Band gap of a local-pseudopotential model of virtual-crystal Ga0.8In0.2As in the zincblende structure

The lattice is face-centred cubic (F4̄3m), with a = 5.72 Å. In conventional axes, a primitive cell has Ga0.8In0.2 at (0, 0, 0), and As at (1/4, 1/4, 1/4). Reciprocal vectors G = (h, j, l) have integer entries that are all even or all odd, and a position τ has phase G·τ = 2π(hτ₁ + jτ₂ + lτ₃).

In eV, an electron has H = 4.6 |k + G|² + V, where |G|² = h² + j² + l², with no spin–orbit coupling and no cutoff on G. V(G) is the mean of w exp(−iG·τ) over the two atoms' positions τ. The model's form factors w vanish except at these G and their images under symmetry:

G | G² | w of Ga0.8In0.2 | w of As
(1, 1, 1) | 3 | −2.12 | −4.08
(2, 0, 0) | 4 | −1.55 | −2.91
(2, 2, 0) | 8 | 0.44 | −0.22
(3, 1, 1) | 11 | 0.98 | 0.6

The lowest four bands Eₙ(k) are filled. Bound the gap Δ = min E₅(k) − max E₄(k) over the whole zone.

Bounds on V, |k| and the bands are rounded outwards (lower ones down, upper ones up), and scaled squared distances up. Unless stated otherwise, percentages and bounds on Δ come from the printed numbers.

Each species' structure factor gives the Fourier coefficients:

G | count | Σ exp(−iG·τ), Ga0.8In0.2 | Σ exp(−iG·τ), As | V(G)
(1, 1, 1) | 8 | 1 | i | −1.06 − 2.04i
(2, 0, 0) | 6 | 1 | −1 | 0.68
(2, 2, 0) | 12 | 1 | 1 | 0.11
(3, 1, 1) | 24 | 1 | −i | 0.49 − 0.3i

With their counts, the sizes add up to about 37.6, and subdividing the cell proves V ≥ −16.9. Symmetry and time reversal leave 1/48 of the zone, a polyhedron with corners Γ = (0, 0, 0), L = (1/2, 1/2, 1/2), X = (1, 0, 0), U = (1, 1/4, 1/4), K = (3/4, 3/4, 0) and W = (1, 1/2, 0). There |k| ≤ 1.119, so beyond a cutoff H ≥ d(G) = 4.6(|G| − 1.119)² − 16.9. Once every d exceeds 14, the Ritz matrix minus Σ V|G⟩⟨G|V/(d − 14) over omitted waves (Schur) is a lower matrix, whose levels below 14 eV are lower bounds. Where a coarse search puts the edges, the two matrices give:

waves | next G² | least d | E₄ at Γ | E₅ at Γ
27 | 11 | 5 | ≤ 8.91, no lower bound | ≤ 10.09, no lower bound
59 | 16 | 21 | [8.33, 8.55] | [9.56, 9.77]
137 | 27 | 60 | [8.484, 8.497] | [9.7142, 9.7242]
283 | 43 | 119 | [8.491916, 8.491979] | [9.720039, 9.720087]

With 283 waves, the main points of the zone have these levels.

k | levels for V = 0 | lower bands, roughly | E₄ | E₅
Γ | 0, 13.80 (×8) | −3.5, 8.5, 8.5 | [8.49, 8.50] | [9.72, 9.73]
L | 3.45 (×2), 12.65 (×6) | −2.2, 2.7, 7.6 | [7.62, 7.63] | [10.13, 10.14]
X | 4.60 (×2), 9.20 (×4) | −1.6, 2.6, 6.3 | [6.33, 6.34] | [10.29, 10.30]
W | 5.75 (×4), 14.95 (×4) | −1.6, 2.8, 5.5 | [5.75, 5.76] | [13.35, 13.36]
U | 5.18 (×3), 9.78 (×2) | −1.6, 2.8, 5.2 | [6.68, 6.69] | [10.87, 10.88]

In between, H(k) − 4.6|k|² is affine in k. So on a tetrahedron, the top Ritz value in the centre's four valence states is convex, and its corner values bound E₄ from above. For E₅, add to the lower matrix a large multiple of the projector on the centre's four lowest states. That has rank four, so the least eigenvalue μ is still at most E₅. For any point c, μ − 4.6|k − c|² is concave in k, so its least value at the corners bounds the whole cell. With rounded entries, twelve tetrahedra give E₅ ≥ 9.20:

corners (worst 6 cells) | μ there | c | 4.6 × squared distance to c | least difference
(1/2, 1/4, 0), L, U, W | 11.88, 9.27, 10.38, 12.85 | (0.59, 0.46, 0.46) | 1.22, 0.06, 1.18, 1.76 | 9.20
(1/2, 1/4, 0), L, K, W | 11.88, 9.28, 10.46, 12.84 | (0.54, 0.54, 0.42) | 1.21, 0.05, 1.22, 1.80 | 9.23
Γ, (1/2, 0, 0), (1/2, 1/8, 1/8), (1/2, 1/4, 0) | 9.24, 10.87, 11.31, 11.76 | Γ | 0, 1.15, 1.30, 1.44 | 9.24
Γ, (1/4, 1/4, 1/4), (1/2, 1/8, 1/8), (1/2, 1/4, 0) | 9.27, 10.19, 11.35, 11.81 | Γ | 0, 0.87, 1.30, 1.44 | 9.27
Γ, (1/4, 1/4, 1/4), (3/8, 3/8, 0), (1/2, 1/4, 0) | 9.28, 10.25, 11.86, 12.01 | Γ | 0, 0.87, 1.30, 1.44 | 9.28
(1/2, 1/8, 1/8), L, U, (1/2, 1/4, 0) | 11.33, 9.37, 10.48, 11.75 | (0.59, 0.46, 0.46) | 1.07, 0.06, 1.18, 1.22 | 9.30

Conversely, E₄ ≥ 8.491916 at Γ and E₅ ≤ 9.720087 there too, so Δ ≤ 1.228171. The slack is the distance to that, as a share of its size. Now bisect the worst cell repeatedly, each half keeping its parent's bound if that is better. Here the corner values and distances aren't rounded.

tetrahedra | max E₄ ≤ | min E₅ ≥ | Δ ≥ | slack | time
3 + 3 | 12.18 | 8.27 | −3.91 | 418% | 0.3 s
12 + 12 | 9.84 | 9.22 | −0.62 | 150% | 1.8 s
50 + 50 | 8.67 | 9.58 | 0.91 | 26% | 8.2 s
200 + 200 | 8.4965 | 9.7200 | 1.2235 | 0.38% | 39 s
600 + 200 | 8.49201 | 9.72003 | 1.22802 | 0.012% | 60 s

So 1.22802 ≤ Δ ≤ 1.228171 eV in this model. Before rounding, the cutoff's uncertainty in the two levels behind the upper bound makes up 84% of this interval. Discarding the cells whose bounds rule them out puts the maximum within 0.14 of Γ and the minimum within 0.0017 of Γ, up to symmetry. The direct gap at Γ is at most 9.720087 − 8.491916 = 1.228171, and so within 0.000151 of Δ.

Measured from E₄ at Γ, band 5 at three of these points depends on the form factors as follows.

w set to 0 at | Γ | L | X
no shell | [1.22, 1.24] | [1.63, 1.65] | [1.79, 1.81]
G² = 3 | [0.00, 0.01] | [−0.85, −0.84] | [−3.93, −3.92]
G² = 4 | [1.16, 1.17] | [0.89, 0.90] | [0.74, 0.75]
G² = 8 | [0.87, 0.88] | [1.47, 1.48] | [1.78, 1.79]
G² = 11 | [0.00, 0.01] | [−0.10, −0.09] | [0.67, 0.68]